Raising a lower bound one pair of Majorana operators at a time: one C–O σ bond and one lone pair of methoxyamine with its C–O bond stretched to 3.70 Å, with one electron removed

Methoxyamine (CH₅NO, SMILES CON), with its C–O bond stretched from 1.41 to 3.70 Å. We keep 4 electrons in 3 localized RHF/def2-SVP orbitals, and freeze the other 22. Filled in the mean field: 1 = σ(C–O), 2 = s(O). Empty: 3 = σ*(C–O).

Let a_p and b_p remove an up and a down electron from orbital p, and E_pq = a_p†a_q + b_p†b_q. Then H = Σ h_pq E_pq + ½ Σ (pq|rs) (E_pq E_rs − δ_qr E_ps) is defined by these rounded integrals, with h_pq = h_qp and (pq|rs) = (qp|rs) = (rs|pq). Any others are set to zero. That can drop small repulsion integrals. With that and the rounding, this H is only a model of the active space. Energies are in millihartree.
h11 = −1799, h22 = −2814, h33 = −1197, h12 = −1, h13 = 579, h23 = 9
(11|11) = 473, (11|22) = 553, (11|33) = 362, (22|22) = 835, (22|33) = 339, (33|33) = 415
(12|12) = 92, (13|13) = 185, (23|23) = 41
(11|12) = 3, (11|13) = −134, (11|23) = −4, (22|12) = −3, (22|13) = −253, (22|23) = 3, (33|12) = 8, (33|13) = 33, (33|23) = −8
(12|13) = 5, (12|23) = −62, (13|23) = −4

Here we take one electron away, and keep the same orbitals and geometry.

Number the spin orbitals so that c_p = a_p and c_(p+3) = b_p. Take the Majorana operators x_j = c_j† + c_j and w_j = c_j† − c_j, the second without its usual factor of i, to keep everything real. They all anticommute, and x_j† = x_j, w_j† = −w_j, x_j² = 1 and w_j² = −1. The occupation of spin orbital j is (1 − x_j w_j)/2. Then H is this sum:
−4284.25 + 393 x1w1 − 4.5 x1w2 − 153.25 x1w3 + 4.5 w1x2 + 153.25 w1x3 + 785.5 x2w2 + 200.75 x3w3 + 393 x4w4 − 4.5 x4w5 − 153.25 x4w6 + 4.5 w4x5 + 153.25 w4x6 + 785.5 x5w5 + 200.75 x6w6 + 115.25 x1w1x2w2 − 2.25 x1w1x2w3 + 2.25 x1w1w2x3 + 44.25 x1w1x3w3 + 118.25 x1w1x4w4 + 0.75 x1w1x4w5 − 33.5 x1w1x4w6 − 0.75 x1w1w4x5 + 33.5 x1w1w4x6 + 138.25 x1w1x5w5 − x1w1x5w6 + x1w1w5x6 + 90.5 x1w1x6w6 − 47.75 x1x2w2w3 + 3 x1w2x3w3 + 0.75 x1w2x4w4 + 23 x1w2x4w5 + 1.25 x1w2x4w6 − 23 x1w2w4x5 − 1.25 x1w2w4x6 − 0.75 x1w2x5w5 − 15.5 x1w2x5w6 + 15.5 x1w2w5x6 + 2 x1w2x6w6 − 33.5 x1w3x4w4 + 1.25 x1w3x4w5 + 46.25 x1w3x4w6 − 1.25 x1w3w4x5 − 46.25 x1w3w4x6 − 63.25 x1w3x5w5 − x1w3x5w6 + x1w3w5x6 + 8.25 x1w3x6w6 + 47.75 w1x2w2x3 − 3 w1x2x3w3 − 0.75 w1x2x4w4 − 23 w1x2x4w5 − 1.25 w1x2x4w6 + 23 w1x2w4x5 + 1.25 w1x2w4x6 + 0.75 w1x2x5w5 + 15.5 w1x2x5w6 − 15.5 w1x2w5x6 − 2 w1x2x6w6 + 33.5 w1x3x4w4 − 1.25 w1x3x4w5 − 46.25 w1x3x4w6 + 1.25 w1x3w4x5 + 46.25 w1x3w4x6 + 63.25 w1x3x5w5 + w1x3x5w6 − w1x3w5x6 − 8.25 w1x3x6w6 + 74.5 x2w2x3w3 + 138.25 x2w2x4w4 − 0.75 x2w2x4w5 − 63.25 x2w2x4w6 + 0.75 x2w2w4x5 + 63.25 x2w2w4x6 + 208.75 x2w2x5w5 + 0.75 x2w2x5w6 − 0.75 x2w2w5x6 + 84.75 x2w2x6w6 − x2w3x4w4 − 15.5 x2w3x4w5 − x2w3x4w6 + 15.5 x2w3w4x5 + x2w3w4x6 + 0.75 x2w3x5w5 + 10.25 x2w3x5w6 − 10.25 x2w3w5x6 − 2 x2w3x6w6 + w2x3x4w4 + 15.5 w2x3x4w5 + w2x3x4w6 − 15.5 w2x3w4x5 − w2x3w4x6 − 0.75 w2x3x5w5 − 10.25 w2x3x5w6 + 10.25 w2x3w5x6 + 2 w2x3x6w6 + 90.5 x3w3x4w4 + 2 x3w3x4w5 + 8.25 x3w3x4w6 − 2 x3w3w4x5 − 8.25 x3w3w4x6 + 84.75 x3w3x5w5 − 2 x3w3x5w6 + 2 x3w3w5x6 + 103.75 x3w3x6w6 + 115.25 x4w4x5w5 − 2.25 x4w4x5w6 + 2.25 x4w4w5x6 + 44.25 x4w4x6w6 − 47.75 x4x5w5w6 + 3 x4w5x6w6 + 47.75 w4x5w5x6 − 3 w4x5x6w6 + 74.5 x5w5x6w6

E₀ is the lowest energy of this finite-basis H for N↑ = 2 up and N↓ = 1 down electrons. ⟨H⟩ is linear in the moments, the expectation values of products of Majorana operators. As H is real, we can take the state to be real. Then products that are minus their own adjoint have moment zero, and so do those that change N↑ by an odd number. Minimizing ⟨H⟩ over all values of the moments that meet a chosen set of necessary conditions is a semidefinite program, and gives a lower bound (the moment or sum-of-squares hierarchy, or bootstrap).

The conditions that we impose are:
- Box bounds: every moment is within ±1.
- The square O†O has ⟨O†O⟩ ≥ 0 for every real combination O of the operators in a chosen basis, so that their moment matrix ⟨A†B⟩ is positive semidefinite. The basis can hold 1 and any product of two Majorana operators. The matrix has two blocks: mixed, for those that change N↑ by one, and same-spin, for the others. A moment enters the program when it first appears in H or in a condition, so a larger basis can bring new unknowns. So we test a candidate on the known part of its matrix, leaving out the operators whose products with it are new moments.
- Sum rules: ⟨(2N↑ − 4)P⟩ = ⟨(2N↓ − 2)P⟩ = 0 for every operator P that the basis can hold, where 2N↑ = 3 − x1w1 − x2w2 − x3w3 and 2N↓ = 3 − x4w4 − x5w5 − x6w6.

This H is small enough to diagonalize, so we do that first. To make a trial state, we take the main kets of the exact lowest state, and optimize and round their amplitudes. This trial state, which we don't normalize, gives an upper bound. Its kets give the occupations of the spin orbitals, whose creators stand in that order.
ψ = 10|110010⟩ + 5|011010⟩
Its energy is U ≈ −5641.000. By the gap we mean U minus the lower bound, and by a gain or loss a rise or fall of the lower bound. We also use E₀ to judge our progress and decide when to stop.

We start with these operators in the basis:
Block same-spin: 1, x1w1, x1x2, x1w2, x1x3, x1w3, w1x2, w1w2, w1x3, w1w3, x2w2, x2x3, x2w3, w2x3, w2w3, x3w3
The bound is then −7126.

At each step we look for single operators or small groups that would rule out the current minimizer, and shortlist them, mainly by cheap estimates that use ψ. We try each candidate by solving again, and keep the one that raises the bound most per operator. Those that we show or work through are picked afterwards: the winner, and a sample that favours large gains and violations. Choices are made before rounding, and ties or very near ties are broken arbitrarily. Gains, losses and computed bounds follow from the rounded gaps, so a very small gain or loss shows as zero. Moments, matrix entries, weights and other diagnostics are each rounded from unrounded values, so they can disagree in the last digits, or show as zero when small. Numbers are computed in floating point unless they are called proved. Proved bounds are rounded outwards, and the windows between them come from the printed numbers. By the minimizer we mean the optimal moments, taken near their analytic centre if they aren't unique.

The dual solution is a certificate: it writes ⟨H⟩ as the bound plus nonnegative terms, such as weighted squares. A term's slack is its value in ψ, so the slacks add up to the gap and show where the bound, or ψ, falls short. In a tight certificate, an operator's square can therefore have a large weight only if the operator nearly annihilates ψ. A certificate's split into squares isn't unique, so squares that we quote in different places can come from different splits. In tables, O combines the new operators, and perhaps some already in the basis, so that its square has a negative average at the minimizer.

Step 1. The gap is 1485. We try 23 candidates, and show 6.
The off-diagonal moments that lower the minimizer's energy most, relative to ψ, are ⟨x4w6⟩ = 1 (0.00 in ψ; coefficient −153.25 in ⟨H⟩, counting every term with this moment), ⟨w4x6⟩ = −1 (0.00 in ψ; coefficient 153.25 in ⟨H⟩) and ⟨x1w3x5w5⟩ = 1 (−0.80 in ψ; coefficient −63.25 in ⟨H⟩).
add | O | ⟨O†O⟩ | in ψ | gain
x4w6, w4x5, x5w5 | x2w2 − x4w6 + 0.8 w4x5 + 0.8 x5w5 + 1 | −11 | 2.3 | 1028
x4w6, x5w5 | x2w2 − x4w6 + x5w5 + 1 | −8.0 | 2.0 | 945
w4x6 | w4x6 + 0.8 w1x3 − 0.6 x3w3 + 0.9 | −3.6 | 1.0 | 299
x5w5 | x5w5 − 0.8 x1w3 − 0.6 x3w3 + 0.9 | −3.6 | 1.2 | 485
x5w6 | x5w6 − 0.9 x1w2 + 0.9 x2w3 | −2.3 | 1.3 | 53
w1w6, x3x6, x3w6 | x3x6 + 0.9 w1w6 − 0.9 x3w6 | −2.3 | 1.0 | 76
We keep x5w5. To see why x5w5 and the constant go together, note that x5w5|110010⟩ = −|110010⟩. So this ket of ψ is annihilated by x5w5 + 1. Its square averages to 0 in ψ, against 1.0 for x5w5 alone. The new certificate has x5w5 in the square of x5w5 − 0.65 x3w3 − 0.35 x1w1 + 1.49 + …, with weight 110.

Step 2. The gap is 1000. We try 23 candidates.
Terms with most slack, taking at most one from each block: 76(1 − ⟨x4w6⟩) has 76; 76(1 + ⟨w4x6⟩) has 76; 76(1 − ⟨x4x5w5w6⟩) has 76.
Off the diagonal, the energy is lowered most by ⟨x4w6⟩ = 1 (0.00 in ψ; coefficient −153.25 in ⟨H⟩), ⟨w4x6⟩ = −1 (0.00 in ψ; coefficient 153.25 in ⟨H⟩) and ⟨x2w2x4w6⟩ = 1 (0.00 in ψ; coefficient −63.25 in ⟨H⟩).
As a check, we then solve for each operator not yet in block same-spin, with these gains: x4w4 → 44; x4x5 → 3; x4w5 → 81; x4x6 → 0; x4w6 → 460; w4x5 → 81; w4w5 → 3; w4x6 → 460; w4w6 → 0; x5x6 → 2; x5w6 → 53; w5x6 → 53; w5w6 → 2; x6w6 → 44.
The best of these is also the best of our candidates. We keep x4w6.

Step 3. The gap is 540. We try 22 candidates, and show 8.
Terms with most slack: the square of x5w5 − 0.64 x4w6 − 0.58 x3w3 + 1.48 + … with weight 96 has 50; 46(1 − ⟨x1w3w4x6⟩) has 46; 46(1 + ⟨w1x3w4x6⟩) has 46.
(a) The minimizer has ⟨x1w3w4x6⟩ = 1 (0.00 in ψ; coefficient −46.25 in ⟨H⟩) and ⟨x6w6⟩ = 1. For O = w3x6 + 0.7 x1w4 − 0.7 w3w6,
⟨O†O⟩ = 1.98 − 1.4⟨x1w3w4x6⟩ − 1.4⟨x6w6⟩ = 1.98 − 1.40 − 1.40 = −0.82, against 0.58 in ψ.
Adding x1w4, w3x6 and w3w6 would constrain ⟨x1w3w4x6⟩, whose box-bound term has slack 46. They gain 41.
(b) The minimizer has ⟨w4x5⟩ = −1 (0.00 in ψ; coefficient 4.5 in ⟨H⟩), ⟨x2w2w4x5⟩ = −1 (0.00 in ψ; coefficient 0.75 in ⟨H⟩) and ⟨x2w2⟩ = −1.00. For O = x2w2 + w4x5 + 1,
⟨O†O⟩ = 3 + 2⟨x2w2w4x5⟩ + 2⟨x2w2⟩ + 2⟨w4x5⟩ = 3.00 − 2.00 − 2.00 − 2.00 = −3.00, against 1.0 in ψ.
Adding w4x5 would constrain ⟨x1w2w4x5⟩, ⟨w1x2w4x5⟩, ⟨x2w3w4x5⟩, ⟨w2x3w4x5⟩ and 6 more, whose box-bound terms have slack 23 + 23 + 16 + 16 + 7 = 85. It gains 83.
Gains from other candidates: x4x5 → 6; x4w5 → 81; x4w5, w4x5 and w4x6 → 339; w4x5, w4x6 and w5x6 → 323; w4x6 → 188; x5w6 → 55.
We keep w4x6. Note that w4x6|110010⟩ = x4w6|110010⟩. So this ket of ψ is annihilated by w4x6 − x4w6. Its square averages to 0 in ψ, against 1.0 for w4x6 alone. The new certificate has w4x6 in the square of x4w6 − w4x6 − 0.5 w1x3 − 0.97 + …, with weight 46, and its cross terms with w4x6 supply all of the coefficient 46.25 of ⟨w1x3w4x6⟩ in ⟨H⟩.

Step 4. The gap is 352. We try 22 candidates, and show 10.
(a) The minimizer has ⟨w1x2x4w4⟩ = −1 (0.00 in ψ; coefficient −0.75 in ⟨H⟩), ⟨x1w2x4w4⟩ = 1 (0.00 in ψ; coefficient 0.75 in ⟨H⟩), ⟨w2x3x4w4⟩ = 0.99 (0.00 in ψ; coefficient 1 in ⟨H⟩), ⟨x1w1x2w2⟩ = 0.47 and ⟨w1x2w2x3⟩ = 0.47. For O = x4w4 + 0.8 w1x2 − 0.7 x1w2 − 0.7 w2x3,
⟨O†O⟩ = 2.62 + 1.6⟨w1x2x4w4⟩ − 1.4⟨x1w2x4w4⟩ − 1.4⟨w2x3x4w4⟩ − 1.12⟨x1w1x2w2⟩ − 1.12⟨w1x2w2x3⟩ = 2.62 − 1.60 − 1.40 − 1.39 − 0.53 − 0.53 = −2.83, against 1.1 in ψ.
Adding x4w4 would constrain ⟨x3w3x4w4⟩, ⟨x1w3x4w4⟩, ⟨w1x3x4w4⟩, ⟨x1w2x4w4⟩ and ⟨w1x2x4w4⟩, whose box-bound terms have slack 16 + 8 + 8 + 1 + 1 = 34. It gains 68.
(b) The minimizer has ⟨x4w5⟩ = 1 (0.00 in ψ; coefficient −4.5 in ⟨H⟩), ⟨x2w2x4w5⟩ = 1 (0.00 in ψ; coefficient −0.75 in ⟨H⟩) and ⟨x2w2⟩ = −1.00. For O = x2w2 − x4w5 + 1,
⟨O†O⟩ = 3 − 2⟨x2w2x4w5⟩ + 2⟨x2w2⟩ − 2⟨x4w5⟩ = 3.00 − 2.00 − 2.00 − 2.00 = −3.00, against 1.0 in ψ.
Adding x4w5 would constrain ⟨x1w2x4w5⟩, ⟨w1x2x4w5⟩, ⟨x2w3x4w5⟩, ⟨w2x3x4w5⟩ and 7 more, whose box-bound terms have slack 23 + 23 + 16 + 16 + 7 = 85. It gains 83.
Gains from other candidates: x4w4 and x6w6 → 68; w4x5 → 83; w4w5 → 6; x5w6 → 56; w5x6 → 56; x6w6 → 68; x1x4, x2w5 and w2w5 → 22; x1x5, x2w4 and w2w4 → 22.
We keep x4w5. The new certificate has x4w5 in the square of x1w2 − w1x2 + 0.86 x1x2 + 0.48 x4w5 + …, with weight 24, and its cross terms with x4w5 supply all of the coefficient 23 of ⟨x1w2x4w5⟩ in ⟨H⟩.

Step 5. The gap is 268.7. We try 23 candidates, and show 11.
Terms with most slack: the square of x5w5 − 0.98 x3w3 − 0.63 x4w6 + 1.48 + … with weight 67 has 31; 23(1 − ⟨x1w2w4x5⟩) has 23.
(a) The minimizer has ⟨x1w2x4w4⟩ = 1 (0.00 in ψ; coefficient 0.75 in ⟨H⟩), ⟨w1x2x4w4⟩ = −1 (0.00 in ψ; coefficient −0.75 in ⟨H⟩), ⟨x2w3x4w4⟩ = −0.99 (0.00 in ψ; coefficient −1 in ⟨H⟩), ⟨x1w1x2w2⟩ = 0.46 and ⟨x1x2w2w3⟩ = −0.48. For O = x4w4 − 0.8 x1w2 + 0.7 w1x2 + 0.7 x2w3,
⟨O†O⟩ = 2.62 − 1.6⟨x1w2x4w4⟩ + 1.4⟨w1x2x4w4⟩ + 1.4⟨x2w3x4w4⟩ − 1.12⟨x1w1x2w2⟩ + 1.12⟨x1x2w2w3⟩ = 2.62 − 1.60 − 1.40 − 1.39 − 0.52 − 0.54 = −2.83, against 1.1 in ψ.
Adding x4w4 would constrain ⟨x3w3x4w4⟩, ⟨x1w3x4w4⟩, ⟨w1x3x4w4⟩, ⟨x1w2x4w4⟩ and ⟨w1x2x4w4⟩, whose box-bound terms have slack 16 + 8 + 8 + 1 + 1 = 34. It gains 70.9.
(b) The minimizer has ⟨x1w2w4x5⟩ = 1 (0.00 in ψ; coefficient −23 in ⟨H⟩) and ⟨x2w2⟩ = −0.98. For O = w2w4 + 0.7 x1x5 + 0.7 x2w4,
⟨O†O⟩ = 1.98 − 1.4⟨x1w2w4x5⟩ + 1.4⟨x2w2⟩ = 1.98 − 1.40 − 1.37 = −0.79, against 0.58 in ψ.
Adding x1x5, x2w4 and w2w4 would constrain ⟨x1w2w4x5⟩, whose box-bound term has slack 23. They gain 17.4.
Gains from other candidates: x4w4, w4x5 and w5x6 → 200.7; x4w4 and x5w6 → 125.1; x4w4, x5w6 and w5x6 → 176.6; x4w4 and w5x6 → 125.1; x4w4 and x6w6 → 70.9; w4x5 → 67.6; w4x5 and w5x6 → 123.0; w4x5, w5x6 and x6w6 → 200.7; x6w6 → 70.9.
We keep x4w4. Note that x4w4|110010⟩ = −x5w5|110010⟩. So this ket of ψ is annihilated by x4w4 + x5w5. Its square averages to 0 in ψ, against 1.0 for x4w4 alone. The new certificate has x4w4 in the square of x4w6 − w4x6 − 0.92 x5w5 − 0.91 x4w4 + …, with weight 55.

Step 6. The gap is 197.8. We try 22 candidates.
Terms with most slack: 23(1 − ⟨x1w2w4x5⟩) has 23; 23(1 + ⟨w1x2w4x5⟩) has 23.
Off the diagonal, the energy is lowered most by ⟨x1w2w4x5⟩ = 1 (0.00 in ψ; coefficient −23 in ⟨H⟩), ⟨w1x2w4x5⟩ = −1 (0.00 in ψ; coefficient 23 in ⟨H⟩), ⟨x1w2x5w6⟩ = 1 (0.00 in ψ; coefficient −15.5 in ⟨H⟩) and ⟨x1w2w5x6⟩ = −1 (0.00 in ψ; coefficient 15.5 in ⟨H⟩).
As a check, we then solve for each operator not yet in block same-spin, with these gains: x4x5 → 2.6; x4x6 → 0.0; w4x5 → 74.3; w4w5 → 2.6; w4w6 → 0.0; x5x6 → 0.0; x5w6 → 54.2; w5x6 → 54.2; w5w6 → 0.0; x6w6 → 0.0.
The best of these is also the best of our candidates. We keep w4x5.

Step 7. The gap is 123.5. We try 24 candidates, and show 6.
Terms with most slack: 16(1 − ⟨x1w2x5w6⟩) has 16; 16(1 + ⟨x1w2w5x6⟩) has 16; 16(1 + ⟨w1x2x5w6⟩) has 16.
Off the diagonal, the energy is lowered most by ⟨x1w2x5w6⟩ = 1 (0.00 in ψ; coefficient −15.5 in ⟨H⟩), ⟨x1w2w5x6⟩ = −1 (0.00 in ψ; coefficient 15.5 in ⟨H⟩), ⟨w1x2x5w6⟩ = −1 (0.00 in ψ; coefficient 15.5 in ⟨H⟩) and ⟨w1x2w5x6⟩ = 1 (0.00 in ψ; coefficient −15.5 in ⟨H⟩).
add | O | ⟨O†O⟩ | in ψ | gain
x5w6 | x5w6 − 0.9 x1w2 + 0.7 w1x2 + 0.7 x2w3 | −3.5 | 1.0 | 55.5
w5x6 | w5x6 − 0.9 w1x2 + 0.7 x1w2 + 0.7 w2x3 | −3.5 | 1.0 | 55.5
x1x5, x1w5, w2w6 | x1x5 + 0.7 x1w5 − 0.7 w2w6 | −0.79 | 0.58 | 12.0
x1w5, w2x6, w2w6 | w2x6 − 0.7 x1w5 − 0.7 w2w6 | −0.80 | 0.58 | 12.7
x1w5, w3x6, w3w6 | w3x6 − 0.7 x1w5 − 0.7 w3w6 | −0.80 | 0.58 | 0.8
x1w6, w2x5, w2w5 | w2x5 − 0.7 x1w6 + 0.7 w2w5 | −0.79 | 0.58 | 12.0
We keep x5w6.

Step 8. The gap is 68.0. We try 22 candidates, and show 10.
Terms with most slack: 16(1 + ⟨x1w2w5x6⟩) has 16; 16(1 − ⟨w1x2w5x6⟩) has 16; the square of x1w2 − w1x2 − 0.67 x2w3 + 0.67 w2x3 + … with weight 55 has 11.
(a) The minimizer has ⟨w1x2w5x6⟩ = 1 (0.00 in ψ; coefficient −15.5 in ⟨H⟩), ⟨x1w2w5x6⟩ = −1 (0.00 in ψ; coefficient 15.5 in ⟨H⟩), ⟨w2x3w5x6⟩ = −1 (0.00 in ψ; coefficient 10.25 in ⟨H⟩), ⟨x1w1x2w2⟩ = 0.59 and ⟨w1x2w2x3⟩ = 0.73. For O = w5x6 − 0.9 w1x2 + 0.7 x1w2 + 0.7 w2x3,
⟨O†O⟩ = 2.79 − 1.8⟨w1x2w5x6⟩ + 1.4⟨x1w2w5x6⟩ + 1.4⟨w2x3w5x6⟩ − 1.26⟨x1w1x2w2⟩ − 1.26⟨w1x2w2x3⟩ = 2.79 − 1.80 − 1.40 − 1.40 − 0.74 − 0.92 = −3.47, against 1.0 in ψ.
Adding w5x6 would constrain ⟨x1w2w5x6⟩, ⟨w1x2w5x6⟩, ⟨x2w3w5x6⟩, ⟨w2x3w5x6⟩ and 4 more, whose box-bound terms have slack 16 + 16 + 10 + 10 + 5 = 57. It gains 51.7.
(b) The minimizer has ⟨x6w6⟩ = 0.99. For O = w2x6 − 0.7 x1w5 − 0.7 w2w6,
⟨O†O⟩ = 1.98 + 1.4⟨x1w2w5x6⟩ − 1.4⟨x6w6⟩ = 1.98 − 1.40 − 1.39 = −0.81, against 0.58 in ψ.
Adding x1w5, w2x6 and w2w6 would constrain ⟨x1w2w5x6⟩, whose box-bound term has slack 16. They gain 12.5.
Gains from other candidates: x4x5 → 8.4; w4w5 → 8.3; x1x5, x1w5 and w2x6 → 11.8; x1w5, w3x6 and w3w6 → 0.9; w1w5, x2x6 and x2w6 → 12.5; w1x6, w1w6 and x2w5 → 12.5; w1x6, x2x5 and x2w5 → 11.8; w1x6, x2w5 and w2w5 → 12.0.
We keep w5x6.

Step 9. The gap is 16.33. We try 22 candidates.
Off the diagonal, the energy is lowered most by ⟨x1w3x5w5⟩ = −0.63 (−0.80 in ψ; coefficient −63.25 in ⟨H⟩), ⟨w1x3x5w5⟩ = 0.63 (0.80 in ψ; coefficient 63.25 in ⟨H⟩), ⟨x1x2w2w3⟩ = −0.72 (−0.80 in ψ; coefficient −47.75 in ⟨H⟩) and ⟨w1x2w2x3⟩ = 0.72 (0.80 in ψ; coefficient 47.75 in ⟨H⟩).
As a check, we then solve for each operator not yet in block same-spin, with these gains: x4x5 → 8.28; x4x6 → 0.14; w4w5 → 8.28; w4w6 → 0.14; x5x6 → 4.08; w5w6 → 4.08; x6w6 → 0.00.
The best of these is also the best of our candidates. We keep x4x5. Note that x4x5|110010⟩ = w4x5|110010⟩. So this ket of ψ is annihilated by x4x5 − w4x5. Its square averages to 0 in ψ, against 1.0 for x4x5 alone. The new certificate has x4x5 in the square of x4x5 − 0.89 w4x5 + 0.4 x1w2 − 0.4 w1x2 + …, with weight 50.

If a square averages to −v at the minimizer, forcing it up to zero should raise the bound by about kv²/2, where k is its stiffness. A new operator often gains more than that, since it allows other squares too. One extra solve gives the stiffness of every square: 1/k = gᵀ(∇²Φ)⁻¹g, where g is the gradient of that average with respect to the independent moments, and Φ = −μ Σ log det is the interior-point solver's barrier, summed over the blocks and scalar inequalities, at the central path's point with μ = gap/200. These estimates can be a poor guide, so we leave them out at steps where box bounds account for much of the gap.

Step 10. The gap is 8.05. We try 9 candidates, and show 5.
Terms with most slack: the square of x1w2 − w1x2 − 0.67 x2w3 + 0.67 w2x3 + … with weight 42 has 5.9.
The minimizer has ⟨x1w2x5w6⟩ = 0.13 (0.00 in ψ; coefficient −15.5 in ⟨H⟩), ⟨w1x2x5w6⟩ = −0.13 (0.00 in ψ; coefficient 15.5 in ⟨H⟩), ⟨x6w6⟩ = 0.990 and ⟨x1w1x2w2⟩ = 0.63. For O = x5x6 − x5w6 + 0.3 x1w2 − 0.3 w1x2,
⟨O†O⟩ = 2.18 − 2⟨x6w6⟩ − 0.6⟨x1w2x5w6⟩ + 0.6⟨w1x2x5w6⟩ − 0.18⟨x1w1x2w2⟩ = 2.180 − 1.980 − 0.078 − 0.078 − 0.113 = −0.069, against 0.072 in ψ.
Adding x5x6 would bring in 6 new moments, and give the enlarged matrix the lowest eigenvalue −0.16, whose eigenvector's square has stiffness 350, which suggests a gain of 4.5. It gains 7.09.
Gains from other candidates: x4x6 → 0.03; w4w5 → 0.05; w4w6 → 0.02; w5w6 → 7.07.
We keep x5x6. Note that x5x6|110010⟩ = x5w6|110010⟩. So this ket of ψ is annihilated by x5x6 − x5w6. Its square averages to 0 in ψ, against 1.0 for x5x6 alone. The new certificate has x5x6 in the square of x4x5 + 0.91 x5x6 − 0.7 x5w6 − 0.68 w4x5 + …, with weight 65.

With 10 operators added, the bound is −5641.963 and the gap is 0.963. We stop here, because little is left to gain in this way.

Gains from completing one block: same-spin → 0.066; mixed → 0.235.
Putting every allowed operator into the basis would leave a gap of 0.728.

The sum-of-squares certificate for the conditions that we chose, rounded to rational numbers and verified in exact arithmetic, proves E₀ ≥ −5641.964. These are some of its main squares:
weight | operator | slack
148 | x2w3 + 0.98 w2w3 + 0.66 x2x3 + 0.64 w2x3 + … | 0.05
137 | x1w3 + 0.92 w1w3 + 0.85 x1x3 + 0.77 w1x3 + … | 0.05
135 | w1x2 + 0.93 w1w2 + 0.86 x1x2 + 0.8 x1w2 + … | 0.01
87 | w2x3 + 0.94 x2x3 + 0.27 x4x5 − 0.24 x1x2 + … | 0.22
79 | x5w5 − 0.81 x3w3 + 0.8 w1x3 + 1.31 + … | 0.34
69 | x4x5 + 0.74 x5x6 − 0.68 w4x5 + 0.66 x1w2 + … | 0.18

With the trial state, we have proved −5641.964 ≤ E₀ ≤ −5641.000, a window of 0.964. Our earlier diagonalization gave E₀ ≈ −5641.728, so the lower bound is off by 0.236 and the upper by 0.728.